# Decoupling the two spins with squares of Cholesky vectors: 4 electrons in 4 orbitals of the guanidinium ion

The guanidinium ion (CH₆N₃⁺, SMILES NC(N)=[NH2+], with its heavy atoms numbered from the left). Bond lengths in Å: N1–C, C–N3, C–N4 1.33. We keep 4 electrons in 4 localized RHF/cc-pVDZ orbitals, and freeze the other 28. Filled in the mean field: 1 = σ(C–N4), 2 = π(N1–C). Empty: 3 = p(N1) − p(C) + p(N3) + p(N4), 4 = σ*(C–N4). The exchange integrals (pq|pq) listed below are rounded up, to keep the repulsion positive.

H = Σ h_pq E_pq + ½ Σ (pq|rs) (E_pq E_rs − δ_qr E_ps), where E_pq = a†_p↑ a_q↑ + a†_p↓ a_q↓. It is defined by these rounded integrals, in units of 10 millihartree, with h_pq = h_qp and (pq|rs) = (qp|rs) = (rs|pq). Any others are zero.
h11 = −265, h22 = −190, h33 = −158, h44 = −136, h14 = −5, h23 = 4
(11|11) = 82, (11|22) = 30, (11|33) = 48, (11|44) = 73, (22|22) = 60, (22|33) = 39, (22|44) = 32, (33|33) = 51, (33|44) = 50, (44|44) = 71
(12|12) = 1, (13|13) = 3, (14|14) = 17, (23|23) = 7, (24|24) = 1, (34|34) = 4
(11|14) = −4, (11|23) = −7, (22|14) = 5, (22|23) = 9, (33|14) = 7, (33|23) = −5, (44|14) = −2, (44|23) = −7
(12|13) = −1, (12|34) = −1, (13|24) = −1, (13|34) = 2, (14|23) = −2, (24|34) = −1

Proved bounds are rounded outwards, and the gaps between them come from the printed numbers. Means, estimates and other approximate numbers below are rounded one at a time, so a list of them can miss its exact total in the last digit, and one that shows as zero may just be small. The bounds and gains that are used to compare choices come from unrounded coefficients, so a proof with rounded ones can differ from them. Choices that are combined are tuned again together, so their gains do not simply add.

The aim is to bound the lowest energy E of 4 electrons from below. Every level has a state with two electrons of each spin. One spin then has 6 states, against 36 for both together. So the plan is to pay for the repulsion between opposite spins with squares, and to solve what is left for each spin exactly.

## A trial state

H is small enough to diagonalize numerically, so we use the ground state and its energy to choose a short trial state, allowing up to seven configurations and 26 determinants in all. For an upper bound, mix these configurations, where |2200⟩ means a†_1↑ a†_1↓ a†_2↑ a†_2↓ acting on the vacuum, and so on:
φ1 = |2200⟩
φ2 = |0202⟩
φ3 = |2020⟩
φ4 = |↑↑↓↓⟩ − 2|↑↓↑↓⟩ + |↑↓↓↑⟩ + |↓↑↑↓⟩ − 2|↓↑↓↑⟩ + |↓↓↑↑⟩
φ5 = |0220⟩
The determinant |2200⟩ has the energy −2·265 − 2·190 + 82 + 60 + 4·30 − 2·1 = −650. By the Slater–Condon rules, the lower triangle of ⟨φi|H + 650|φj⟩ is
φ1: 0
φ2: 17, 255
φ3: 7, 0, 123
φ4: −12, −6, −6, 2202
φ5: 3, 4, 1, 6, 207
Take ψ = 200 φ1 − 13 φ2 − 11 φ3 + φ4 − 3 φ5. Then ⟨ψ|H + 650|ψ⟩ = −64927 and ⟨ψ|ψ⟩ = 40311, so E ≤ −650 − 64927/40311 ≤ −651.61.

## The repulsion between the spins

For one spin, let δn1 be the occupation of orbital 1 less its value in φ1, let T12 = a†_1 a_2 + a†_2 a_1, and so on, and let X_pq be δn_p for p = q and T_pq for p < q. Then
H = −202 + H↑ + H↓ + C, with C = Σ (pq|rs) X_pq↑ X_rs↓.
Here H↑ has all the terms that act only on up electrons, along with the mean field of the down electrons in φ1, and likewise H↓. Eliminate δn4, since the δn add up to zero, and factorize C by Cholesky's method, each time taking the largest remaining diagonal element among the T that excite φ1. With the vectors rounded, and their weights lowered to keep the rest positive,
C = 16.9 L1↑ L1↓ + 6.7 L2↑ L2↓ + 2.9 L3↑ L3↓ + 0.6 L4↑ L4↓ + C′
L1 = T14 − 0.12 δn1 + 0.41 δn2 + 0.53 δn3 − 0.12 T23
L2 = T23 − 0.04 δn1 + 2.49 δn2 + 0.46 δn3
L3 = T13 − 0.33 T12 − 0.33 T24 + 0.67 T34
L4 = T24 − 0.46 T12 − 0.06 T13 − 0.52 T34
Exact elimination shows that the matrix of C′ is positive too, so C′ is a sum of more such terms.

## The plain squares

The square (L↑ + L↓)² shows that L↑ L↓ ≥ −½ L↑² − ½ L↓². Using this for every term cancels the repulsion within each spin too, and leaves each spin the one-electron operator
F = −238 − 92.5 δn1 − 44.5 δn2 − 16.5 δn3 + 27.5 δn4 − T14 + 7 T23
Its lowest eigenvalue, rounded down and checked in exact arithmetic, gives Onsager's bound, E ≥ −202 − 2·239.67 = −681.34, which is about 29.73 below the upper bound. In φ1, each T_ia from a filled to an empty orbital has ⟨T_ia²⟩ = 1, so these squares have the mean Σ (ia|ia) = 3 + 17 + 7 + 1 = 28.

## Squares that nearly vanish

Let A be the anti-Hermitian partner of L, with a†_i a_a − a†_a a_i in place of each such T_ia, and no other terms. Then L + A annihilates φ1. For any w > 0 and any y,
w |L↑ + y A↑ + L↓/4w|² = ½ L↑ L↓ + w |L↑ + y A↑|² + L↓²/16w,
where |B|² = B†B, and the same square with the spins exchanged pays for the other half. The plain square has w = ¼ and y = 0. With y near 1, a larger w lowers φ1 less, but lowers the state that L excites more. Suppose that L has the weight K, and that the state excited by its first T lies Δ above φ1 in F. If nothing else mattered, the best values would be w = √(Δ² + K²)/4K and y = Δ/√(Δ² + K²), and would raise the bound by K + Δ − √(Δ² + K²).

That estimate takes each vector alone, and ignores all other states and terms. The last column is what each really adds to those above it, with every w and y tuned (computed, not proved).

| vector | K | Δ | estimated w | estimated gain | computed gain |
| --- | --- | --- | --- | --- | --- |
| L1 | 16.9 | 120 | 1.8 | 15.72 | 15.16 |
| L2 | 6.7 | 28 | 1.1 | 5.91 | 8.55 |
| L3 | 2.9 | 76 | 6.6 | 2.84 | 2.72 |
| L4 | 0.6 | 72 | 30.0 | 0.60 | 0.58 |

Treat L1, L2, L3 and L4, and keep the plain squares for the rest. Each spin is then left with the matrix F − Σ K (w |L + y A|² + L²/16w − ½ L²). Rounding can spoil the best w and y, so for a proof we tune them three times, with different safety margins, and keep the best rounded set.
Tuning gives (w, y) = (1.37, 0.97) for L1, (w, y) = (0.51, 1.21) for L2, (w, y) = (1.3, 1.03) for L3 and (w, y) = (1.22, 1.11) for L4. With one spin's occupations written in a row, the diagonal elements of its matrix are then about
1100: −226.1, 1010: −223.2, 0110: −184.2, 1001: −178.9, 0101: −199.5, 0011: −210.7
Its lowest eigenvector has a weight of about 1.00 on the mean field, and its lowest eigenvalue is at least −226.19. So E ≥ −202 − 2·226.19 = −654.38.

The lower bound is at most 2.77 below the upper bound. Evaluating each nonnegative part in ψ shows where that slack lies.

| part | slack |
| --- | --- |
| the squares for L1 | 0.17 |
| the squares for L2 | 1.51 |
| the squares for L3 | 0.24 |
| the squares for L4 | 0.09 |
| the plain squares for the rest of C | 0.44 |
| each spin's matrix, above its lowest eigenvalue | 0.32 |

## Recentring

Each spin can now move away from the mean field without paying for the repulsion between the two spins' displacements. To make it pay, measure each X from a new centre x. Then
C = Σ (pq|rs) [(X↑ − x)_pq (X↓ − x)_rs + x_pq (X↑ + X↓ − x)_rs].
Treat the first term as before, with the same A, and give each spin its own linear term and half of the constant. The best centres are the means of the X in the lowest state, or mixture of states, that results.

In the present eigenvector, the largest means are about −0.03 for T14 and −0.11 for T23. A numerical search leads to the centres −0.01 for δn1, −0.03 for δn2, 0.03 for δn3, 0.01 for δn4, −0.02 for T14 and −0.04 for T23.
Tuning gives (w, y) = (1.46, 0.96) for L1, (w, y) = (0.62, 0.99) for L2, (w, y) = (1.79, 1.05) for L3 and (w, y) = (1.29, 1.01) for L4. With one spin's occupations written in a row, the diagonal elements of its matrix are then about
1100: −225.9, 1010: −222.6, 0110: −193.2, 1001: −179.5, 0101: −205.0, 0011: −221.0
Its lowest eigenvector has a weight of about 0.91 on the mean field, and its lowest eigenvalue is at least −225.89. So E ≥ −202 − 2·225.89 = −653.78.

The lower bound is at most 2.17 below the upper bound. Evaluating each nonnegative part in ψ shows where that slack lies.

| part | slack |
| --- | --- |
| the squares for L1 | 0.16 |
| the squares for L2 | 1.08 |
| the squares for L3 | 0.19 |
| the squares for L4 | 0.07 |
| the plain squares for the rest of C | 0.45 |
| each spin's matrix, above its lowest eigenvalue | 0.22 |

## Result

So −653.78 ≤ E ≤ −651.61 is proved for this Hamiltonian. The window is 2.17 wide (about 22 millihartree), against the 1.61 by which the upper bound lies below the mean-field determinant. Diagonalizing in floating point gives E ≈ −651.66, which isn't part of the proof.

# The same method for 4 electrons in 4 orbitals of the guanidinium ion with its C–N4 bond stretched to 2.00 Å

The guanidinium ion (CH₆N₃⁺, SMILES NC(N)=[NH2+], with its heavy atoms numbered from the left), with its C–N4 bond stretched from 1.33 to 2.00 Å. Bond lengths in Å: N1–C, C–N3 1.33. We keep 4 electrons in 4 localized RHF/cc-pVDZ orbitals, and freeze the other 28. Filled in the mean field: 1 = σ(C–N4), 2 = π(N1–C). Empty: 3 = π*(N1–C–N3), 4 = σ*(C–N4). The exchange integrals (pq|pq) listed below are rounded up, to keep the repulsion positive.

H = Σ h_pq E_pq + ½ Σ (pq|rs) (E_pq E_rs − δ_qr E_ps), where E_pq = a†_p↑ a_q↑ + a†_p↓ a_q↓. It is defined by these rounded integrals, in units of 10 millihartree, with h_pq = h_qp and (pq|rs) = (qp|rs) = (rs|pq). Any others are zero.
h11 = −188, h22 = −185, h33 = −148, h44 = −147, h14 = −15, h23 = 1
(11|11) = 55, (11|22) = 28, (11|33) = 39, (11|44) = 55, (22|22) = 59, (22|33) = 41, (22|44) = 28, (33|33) = 51, (33|44) = 39, (44|44) = 59
(12|12) = 1, (13|13) = 3, (14|14) = 18, (23|23) = 9, (24|24) = 1, (34|34) = 3
(11|14) = 1, (11|23) = −6, (22|14) = 7, (22|23) = 9, (33|14) = 12, (33|23) = −5, (44|14) = −3, (44|23) = −6
(12|13) = −1, (12|34) = −1, (13|24) = −1, (13|34) = 2, (14|23) = −3, (24|34) = −1

The aim is to bound the lowest energy E of 4 electrons from below. Every level has a state with two electrons of each spin. One spin then has 6 states, against 36 for both together.

## A trial state

H is small enough to diagonalize numerically, so we use the ground state and its energy to choose a short trial state, allowing up to seven configurations and 26 determinants in all. For an upper bound, mix these configurations, where |2200⟩ means a†_1↑ a†_1↓ a†_2↑ a†_2↓ acting on the vacuum, and so on:
φ1 = |2200⟩
φ2 = |0202⟩
φ3 = |2020⟩
φ4 = |↑↑↓↓⟩ − 2|↑↓↑↓⟩ + |↑↓↓↑⟩ + |↓↑↑↓⟩ − 2|↓↑↓↑⟩ + |↓↓↑↑⟩
φ5 = |0022⟩
φ6 = |0220⟩
The determinant |2200⟩ has the energy −2·188 − 2·185 + 55 + 59 + 4·28 − 2·1 = −522. By the Slater–Condon rules, the lower triangle of ⟨φi|H + 522|φj⟩ is
φ1: 0
φ2: 18, 86
φ3: 9, 0, 106
φ4: −18, −12, −12, 1146
φ5: 0, 9, 18, −18, 192
φ6: 3, 3, 1, 6, 1, 112
Take ψ = 100 φ1 − 20 φ2 − 8 φ3 + φ4 + 2 φ5 − 2 φ6. Then ⟨ψ|H + 522|ψ⟩ = −48110 and ⟨ψ|ψ⟩ = 10484, so E ≤ −522 − 48110/10484 ≤ −526.58.

## The repulsion between the spins

For one spin, let δn1 be the occupation of orbital 1 less its value in φ1, let T12 = a†_1 a_2 + a†_2 a_1, and so on, and let X_pq be δn_p for p = q and T_pq for p < q. Then
H = −170 + H↑ + H↓ + C, with C = Σ (pq|rs) X_pq↑ X_rs↓.
Eliminate δn4, since the δn add up to zero, and factorize C by Cholesky's method, each time taking the largest remaining diagonal element among the T that excite φ1. With the vectors rounded, and their weights lowered to keep the rest positive,
C = 17.9 L1↑ L1↓ + 8.4 L2↑ L2↓ + 2.9 L3↑ L3↓ + 0.6 L4↑ L4↓ + C′
L1 = T14 + 0.22 δn1 + 0.56 δn2 + 0.83 δn3 − 0.17 T23
L2 = T23 + 0.08 δn1 + 1.97 δn2 + 0.42 δn3 + 0.01 T14
L3 = T13 − 0.33 T12 − 0.33 T24 + 0.67 T34
L4 = T24 − 0.46 T12 − 0.06 T13 − 0.52 T34
Exact elimination shows that the matrix of C′ is positive too, so C′ is a sum of more such terms.

## The plain squares

The square (L↑ + L↓)² shows that L↑ L↓ ≥ −½ L↑² − ½ L↓². Using this for every term cancels the repulsion within each spin too, and leaves each spin the one-electron operator
F = −191.5 − 60.5 δn1 − 46 δn2 − 21 δn3 − 21.5 δn4 + T14 + 6 T23
Its lowest eigenvalue, rounded down and checked in exact arithmetic, gives Onsager's bound, E ≥ −170 − 2·192.9 = −555.8, which is about 29.22 below the upper bound. In φ1, each T_ia from a filled to an empty orbital has ⟨T_ia²⟩ = 1, so these squares have the mean Σ (ia|ia) = 3 + 18 + 9 + 1 = 31.

## Squares that nearly vanish

The last column is what each really adds to those above it, with every w and y tuned (computed, not proved).

| vector | K | Δ | estimated w | estimated gain | computed gain |
| --- | --- | --- | --- | --- | --- |
| L1 | 17.9 | 39 | 0.6 | 13.99 | 13.68 |
| L2 | 8.4 | 25 | 0.8 | 7.03 | 8.73 |
| L3 | 2.9 | 39.5 | 3.4 | 2.79 | 2.46 |
| L4 | 0.6 | 24.5 | 10.2 | 0.59 | 0.38 |

Treat L1, L2, L3 and L4, and keep the plain squares for the rest.
Tuning gives (w, y) = (0.56, 0.81) for L1, (w, y) = (0.49, 1.06) for L2, (w, y) = (0.58, 1.09) for L3 and (w, y) = (0.67, 0.96) for L4. With one spin's occupations written in a row, the diagonal elements of its matrix are then about
1100: −180.1, 1010: −178.0, 0110: −159.5, 1001: −173.0, 0101: −175.6, 0011: −179.3
Its lowest eigenvector has a weight of about 0.92 on the mean field, and its lowest eigenvalue is at least −180.27. So E ≥ −170 − 2·180.27 = −530.54.

The lower bound is at most 3.96 below the upper bound.

| part | slack |
| --- | --- |
| the squares for L1 | 0.41 |
| the squares for L2 | 1.39 |
| the squares for L3 | 0.64 |
| the squares for L4 | 0.14 |
| the plain squares for the rest of C | 0.73 |
| each spin's matrix, above its lowest eigenvalue | 0.64 |
| rounding of the total and of the rows above | 0.01 |

We also tried measuring each X in the squares from a new centre, found by a numerical search. A proof with the new centres raises the bound by only about 0.58, so keep the simpler one.

## Result

So −530.54 ≤ E ≤ −526.58 is proved for this Hamiltonian. The window is 3.96 wide (about 40 millihartree), against the 4.58 by which the upper bound lies below the mean-field determinant. Diagonalizing in floating point gives E ≈ −526.66, which isn't part of the proof.

# The same method for 4 electrons in 4 orbitals of the guanidinium ion with its C–N4 bond stretched to 2.85 Å

The guanidinium ion (CH₆N₃⁺, SMILES NC(N)=[NH2+], with its heavy atoms numbered from the left), with its C–N4 bond stretched from 1.33 to 2.85 Å. Bond lengths in Å: N1–C, C–N3 1.33. We keep 4 electrons in 4 localized RHF/cc-pVDZ orbitals, and freeze the other 28. Filled in the mean field: 1 = σ(C–N4), 2 = π(N1–C). Empty: 3 = π*(N1–C–N3), 4 = σ*(C–N4). The exchange integrals (pq|pq) listed below are rounded up, to keep the repulsion positive.

H = Σ h_pq E_pq + ½ Σ (pq|rs) (E_pq E_rs − δ_qr E_ps), where E_pq = a†_p↑ a_q↑ + a†_p↓ a_q↓. It is defined by these rounded integrals, in units of 10 millihartree, with h_pq = h_qp and (pq|rs) = (qp|rs) = (rs|pq). Any others are zero.
h11 = −166, h22 = −181, h33 = −144, h44 = −128, h14 = −22
(11|11) = 47, (11|22) = 27, (11|33) = 38, (11|44) = 42, (22|22) = 59, (22|33) = 41, (22|44) = 22, (33|33) = 52, (33|44) = 29, (44|44) = 54
(12|12) = 1, (13|13) = 4, (14|14) = 17, (23|23) = 9, (24|24) = 1, (34|34) = 2
(11|14) = 7, (11|23) = −6, (22|14) = 8, (22|23) = 10, (33|14) = 14, (33|23) = −5, (44|14) = −8, (44|23) = −4
(12|13) = −1, (12|34) = −1, (13|24) = −1, (13|34) = 2, (14|23) = −3

The aim is to bound the lowest energy E of 4 electrons from below. Every level has a state with two electrons of each spin. One spin then has 6 states, against 36 for both together.

## A trial state

H is small enough to diagonalize numerically, so we use the ground state and its energy to choose a short trial state, allowing up to seven configurations and 26 determinants in all. For an upper bound, mix these configurations, where |↑20↓⟩ means a†_1↑ a†_2↑ a†_2↓ a†_4↓ acting on the vacuum, and so on:
φ1 = |2200⟩
φ2 = |0202⟩
φ3 = |↑20↓⟩ − |↓20↑⟩
φ4 = |2020⟩
φ5 = |↑↓↑↓⟩ − |↑↓↓↑⟩ − |↓↑↑↓⟩ + |↓↑↓↑⟩
φ6 = |0022⟩
φ7 = |↑02↓⟩ − |↓02↑⟩
The determinant |2200⟩ has the energy −2·166 − 2·181 + 47 + 59 + 4·27 − 2·1 = −482. By the Slater–Condon rules, the lower triangle of ⟨φi|H + 482|φj⟩ is
φ1: 0
φ2: 17, 63
φ3: 2, −28, 80
φ4: 9, 0, 0, 105
φ5: 8, 2, −4, 2, 198
φ6: 0, 9, 0, 17, 8, 156
φ7: 0, 0, 18, 22, 32, −8, 278
Take ψ = 100 φ1 − 29 φ2 − 12 φ3 − 9 φ4 − 4 φ5 + 3 φ6 + 2 φ7. Then ⟨ψ|H + 482|ψ⟩ = −71512 and ⟨ψ|ψ⟩ = 11291, so E ≤ −482 − 71512/11291 ≤ −488.33.

## The repulsion between the spins

For one spin, let δn1 be the occupation of orbital 1 less its value in φ1, let T12 = a†_1 a_2 + a†_2 a_1, and so on, and let X_pq be δn_p for p = q and T_pq for p < q. Then
H = −160 + H↑ + H↓ + C, with C = Σ (pq|rs) X_pq↑ X_rs↓.
Eliminate δn4, since the δn add up to zero, and factorize C by Cholesky's method, each time taking the largest remaining diagonal element among the T that excite φ1. With the vectors rounded, and their weights lowered to keep the rest positive,
C = 16.9 L1↑ L1↓ + 8.3 L2↑ L2↓ + 3.9 L3↑ L3↓ + 0.7 L4↑ L4↓ + C′
L1 = T14 + 0.88 δn1 + 0.94 δn2 + 1.29 δn3 − 0.18 T23
L2 = T23 + 0.08 δn1 + 1.99 δn2 + 0.35 δn3
L3 = T13 − 0.25 T12 − 0.25 T24 + 0.5 T34
L4 = T24 − 0.32 T12 − 0.03 T13 + 0.64 T34
Exact elimination shows that the matrix of C′ is positive too, so C′ is a sum of more such terms.

## The plain squares

The square (L↑ + L↓)² shows that L↑ L↓ ≥ −½ L↑² − ½ L↓². Using this for every term cancels the repulsion within each spin too, and leaves each spin the one-electron operator
F = −176.5 − 52.5 δn1 − 44 δn2 − 19.5 δn3 − 37 δn4 + 7.5 T14 + 6 T23
Its lowest eigenvalue, rounded down and checked in exact arithmetic, gives Onsager's bound, E ≥ −160 − 2·180.93 = −521.86, which is about 33.53 below the upper bound. In φ1, each T_ia from a filled to an empty orbital has ⟨T_ia²⟩ = 1, so these squares have the mean Σ (ia|ia) = 4 + 17 + 9 + 1 = 31.

## Squares that nearly vanish

The last column is what each really adds to those above it, with every w and y tuned (computed, not proved).

| vector | K | Δ | estimated w | estimated gain | computed gain |
| --- | --- | --- | --- | --- | --- |
| L1 | 16.9 | 15.5 | 0.3 | 9.47 | 7.67 |
| L2 | 8.3 | 24.5 | 0.8 | 6.93 | 8.52 |
| L3 | 3.9 | 33 | 2.1 | 3.67 | 0.86 |
| L4 | 0.7 | 7 | 2.5 | 0.67 | 0.04 |

Treat L1, L2 and L3, and keep the plain squares for the rest.
Tuning gives (w, y) = (0.28, 0.62) for L1, (w, y) = (0.48, 1.12) for L2 and (w, y) = (0.41, 0.73) for L3. With one spin's occupations written in a row, the diagonal elements of its matrix are then about
1100: −168.0, 1010: −165.6, 0110: −147.0, 1001: −172.2, 0101: −165.7, 0011: −165.7
Its lowest eigenvector has a weight of about 0.60 on the mean field, and its lowest eigenvalue is at least −172.42. So E ≥ −160 − 2·172.42 = −504.84.

The lower bound is at most 16.51 below the upper bound.

| part | slack |
| --- | --- |
| the squares for L1 | 4.35 |
| the squares for L2 | 1.63 |
| the squares for L3 | 1.19 |
| the plain squares for the rest of C | 1.76 |
| each spin's matrix, above its lowest eigenvalue | 7.57 |
| rounding of the total and of the rows above | 0.01 |

## Recentring

Each spin can now move away from the mean field without paying for the repulsion between the two spins' displacements. To make it pay, measure each X from a new centre x.

In the present eigenvector, the largest means are about −0.40 for δn1, 0.40 for δn4 and −0.97 for T14. With every vector treated, and the centres tuned to suit, going back to the plain square would lose about 0.43 for L4 (computed, not proved). So treat L4 too. For that choice, a numerical search leads to the centres −0.12 for δn1, −0.05 for δn2, 0.05 for δn3, 0.12 for δn4, −0.06 for T14 and −0.04 for T23.
Tuning gives (w, y) = (0.38, 0.7) for L1, (w, y) = (0.49, 0.94) for L2, (w, y) = (0.59, 1.03) for L3 and (w, y) = (0.49, 0.92) for L4. With one spin's occupations written in a row, the diagonal elements of its matrix are then about
1100: −166.9, 1010: −160.4, 0110: −154.2, 1001: −164.5, 0101: −166.6, 0011: −166.9
Its lowest eigenvector has a weight of about 0.30 on the mean field, and its lowest eigenvalue is at least −166.88. So E ≥ −160 − 2·166.88 = −493.76.

The lower bound is at most 5.43 below the upper bound.

| part | slack |
| --- | --- |
| the squares for L1 | 1.55 |
| the squares for L2 | 1.62 |
| the squares for L3 | 0.77 |
| the squares for L4 | 0.18 |
| the plain squares for the rest of C | 1.10 |
| each spin's matrix, above its lowest eigenvalue | 0.20 |
| rounding of the total and of the rows above | 0.01 |

## Result

So −493.76 ≤ E ≤ −488.33 is proved for this Hamiltonian. The window is 5.43 wide (about 54 millihartree), against the 6.33 by which the upper bound lies below the mean-field determinant. Diagonalizing in floating point gives E ≈ −488.52, which isn't part of the proof.

# The same method for one C–H σ bond and one C–N σ bond of dimethylamine with its N–C3 bond stretched to 2.90 Å

Dimethylamine (C₂H₇N, SMILES CNC, with its heavy atoms numbered from the left), with its N–C3 bond stretched from 1.45 to 2.90 Å. Bond lengths in Å: C3–H9 1.10. We keep 4 electrons in 4 localized RHF/def2-SVP orbitals, and freeze the other 22. Filled in the mean field: 1 = σ(C3–H9), 2 = σ(N–C3). Empty: 3 = σ*(N–C3), 4 = σ*(C3–H9). The exchange integrals (pq|pq) listed below are rounded up, to keep the repulsion positive.

H = Σ h_pq E_pq + ½ Σ (pq|rs) (E_pq E_rs − δ_qr E_ps), where E_pq = a†_p↑ a_q↑ + a†_p↓ a_q↓. It is defined by these rounded integrals, in units of 10 millihartree, with h_pq = h_qp and (pq|rs) = (qp|rs) = (rs|pq). Any others are zero.
h11 = −195, h22 = −128, h33 = −125, h44 = −109, h12 = −2, h13 = 2, h14 = −10, h23 = 22, h24 = −3, h34 = 4
(11|11) = 70, (11|22) = 29, (11|33) = 34, (11|44) = 63, (22|22) = 41, (22|33) = 42, (22|44) = 29, (33|33) = 46, (33|44) = 34, (44|44) = 62
(12|12) = 2, (13|13) = 3, (14|14) = 16, (23|23) = 19, (24|24) = 2, (34|34) = 2
(11|12) = −1, (11|13) = 1, (11|14) = 1, (11|23) = −14, (11|24) = 3, (22|12) = 2, (22|13) = −2, (22|14) = 5, (22|23) = 4, (22|34) = −1, (33|12) = 1, (33|13) = −1, (33|14) = 7, (33|23) = 1, (33|24) = −1, (44|12) = −1, (44|13) = 1, (44|14) = −1, (44|23) = −13, (44|24) = 2
(12|13) = −2, (12|14) = 2, (12|24) = 1, (12|34) = −1, (13|14) = −1, (13|24) = −1, (13|34) = 2, (14|23) = −4, (14|24) = −1, (14|34) = 1, (23|24) = −1, (23|34) = −1, (24|34) = −1

The aim is to bound the lowest energy E of 4 electrons from below. Every level has a state with two electrons of each spin. One spin then has 6 states, against 36 for both together.

## A trial state

H is small enough to diagonalize numerically, so we use the ground state and its energy to choose a short trial state, allowing up to seven configurations and 26 determinants in all. For an upper bound, mix these configurations, where |20↑↓⟩ means a†_1↑ a†_1↓ a†_3↑ a†_4↓ acting on the vacuum, and so on:
φ1 = |2200⟩
φ2 = |2020⟩
φ3 = |0202⟩
φ4 = |0022⟩
φ5 = |20↑↓⟩ − |20↓↑⟩
φ6 = |↑↓↑↓⟩ − |↑↓↓↑⟩ − |↓↑↑↓⟩ + |↓↑↓↑⟩
φ7 = |2↑↓0⟩ − |2↓↑0⟩
The determinant |2200⟩ has the energy −2·195 − 2·128 + 70 + 41 + 4·29 − 2·2 = −423. By the Slater–Condon rules, the lower triangle of ⟨φi|H + 423|φj⟩ is
φ1: 0
φ2: 19, 29
φ3: 16, 0, 164
φ4: 0, 16, 19, 195
φ5: −2, 10, 0, 2, 160
φ6: 10, 4, 4, 10, −10, 324
φ7: 0, −6, 0, 0, −2, −6, 64
Take ψ = 100 φ1 − 50 φ2 − 10 φ3 + 5 φ4 + 4 φ5 − 2 φ6 − 4 φ7. Then ⟨ψ|H + 423|ψ⟩ = −144277 and ⟨ψ|ψ⟩ = 12705, so E ≤ −423 − 144277/12705 ≤ −434.35.

## The repulsion between the spins

For one spin, let δn1 be the occupation of orbital 1 less its value in φ1, let T12 = a†_1 a_2 + a†_2 a_1, and so on, and let X_pq be δn_p for p = q and T_pq for p < q. Then
H = −169 + H↑ + H↓ + C, with C = Σ (pq|rs) X_pq↑ X_rs↓.
Eliminate δn4, since the δn add up to zero, and factorize C by Cholesky's method, each time taking the largest remaining diagonal element among the T that excite φ1. With the vectors rounded, and their weights lowered to keep the rest positive,
C = 18.8 L1↑ L1↓ + 15 L2↑ L2↓ + 2.9 L3↑ L3↓ + 1.4 L4↑ L4↓ + C′
L1 = T23 − 0.05 δn1 + 0.89 δn2 + 0.74 δn3 − 0.21 T14 − 0.05 T24 − 0.05 T34
L2 = T14 + 0.12 δn1 + 0.63 δn2 + 0.72 δn3 + 0.13 T12 − 0.07 T13 − 0.08 T24 + 0.05 T34
L3 = T13 + 0.04 δn1 − 0.8 δn2 − 0.43 δn3 − 0.64 T12 + 0.02 T14 − 0.37 T24 + 0.7 T34
L4 = T24 + 0.78 δn1 − 0.87 δn2 − 1.3 δn3 + 0.32 T12 − 0.01 T13 + 0.02 T14 − 0.04 T23 − 0.16 T34
Exact elimination shows that the matrix of C′ is positive too, so C′ is a sum of more such terms.

## The plain squares

The square (L↑ + L↓)² shows that L↑ L↓ ≥ −½ L↑² − ½ L↓². Using this for every term cancels the repulsion within each spin too, and leaves each spin the one-electron operator
F = −147 − 42.5 δn1 − 20 δn2 − 8 δn3 + 34 δn4 − 0.5 T13 + 0.5 T14 + T23 + 1.5 T24 + 3 T34
Its lowest eigenvalue, rounded down and checked in exact arithmetic, gives Onsager's bound, E ≥ −169 − 2·147.13 = −463.26, which is about 28.91 below the upper bound. In φ1, each T_ia from a filled to an empty orbital has ⟨T_ia²⟩ = 1, so these squares have the mean Σ (ia|ia) = 3 + 16 + 19 + 2 = 40.

## Squares that nearly vanish

The last column is what each really adds to those above it, with every w and y tuned (computed, not proved).

| vector | K | Δ | estimated w | estimated gain | computed gain |
| --- | --- | --- | --- | --- | --- |
| L1 | 18.8 | 12 | 0.3 | 8.50 | 8.07 |
| L2 | 15 | 76.5 | 1.3 | 13.54 | 12.95 |
| L3 | 2.9 | 34.5 | 3.0 | 2.78 | 0.65 |
| L4 | 1.4 | 54 | 9.6 | 1.38 | 0.88 |

Treat L1, L2, L3 and L4, and keep the plain squares for the rest.
Tuning gives (w, y) = (0.27, 0.43) for L1, (w, y) = (1.03, 0.98) for L2, (w, y) = (0.41, 0.64) for L3 and (w, y) = (0.69, 1.1) for L4. With one spin's occupations written in a row, the diagonal elements of its matrix are then about
1100: −135.2, 1010: −134.2, 0110: −119.6, 1001: −100.8, 0101: −122.1, 0011: −125.5
Its lowest eigenvector has a weight of about 0.63 on the mean field, and its lowest eigenvalue is at least −135.86. So E ≥ −169 − 2·135.86 = −440.72.

The lower bound is at most 6.37 below the upper bound.

| part | slack |
| --- | --- |
| the squares for L1 | 0.89 |
| the squares for L2 | 0.39 |
| the squares for L3 | 1.57 |
| the squares for L4 | 0.47 |
| the plain squares for the rest of C | 1.33 |
| each spin's matrix, above its lowest eigenvalue | 1.72 |

## Recentring

Each spin can now move away from the mean field without paying for the repulsion between the two spins' displacements. To make it pay, measure each X from a new centre x.

In the present eigenvector, the largest means are about −0.37 for δn2, 0.37 for δn3 and −0.95 for T23. A numerical search leads to the centres −0.01 for δn1, −0.28 for δn2, 0.28 for δn3, 0.01 for δn4, 0.08 for T12, 0.09 for T13, −0.02 for T14, 0.01 for T23, −0.01 for T24 and −0.08 for T34.
Tuning gives (w, y) = (0.28, 0.48) for L1, (w, y) = (1.01, 0.99) for L2, (w, y) = (0.46, 0.91) for L3 and (w, y) = (0.7, 0.99) for L4. With one spin's occupations written in a row, the diagonal elements of its matrix are then about
1100: −134.8, 1010: −134.0, 0110: −121.5, 1001: −98.8, 0101: −121.2, 0011: −125.8
Its lowest eigenvector has a weight of about 0.97 on the mean field, and its lowest eigenvalue is at least −134.87. So E ≥ −169 − 2·134.87 = −438.74.

The lower bound is at most 4.39 below the upper bound.

| part | slack |
| --- | --- |
| the squares for L1 | 0.57 |
| the squares for L2 | 0.40 |
| the squares for L3 | 1.26 |
| the squares for L4 | 0.42 |
| the plain squares for the rest of C | 1.19 |
| each spin's matrix, above its lowest eigenvalue | 0.55 |

## Result

So −438.74 ≤ E ≤ −434.35 is proved for this Hamiltonian. The window is 4.39 wide (about 44 millihartree), against the 11.35 by which the upper bound lies below the mean-field determinant. Diagonalizing in floating point gives E ≈ −434.53, which isn't part of the proof.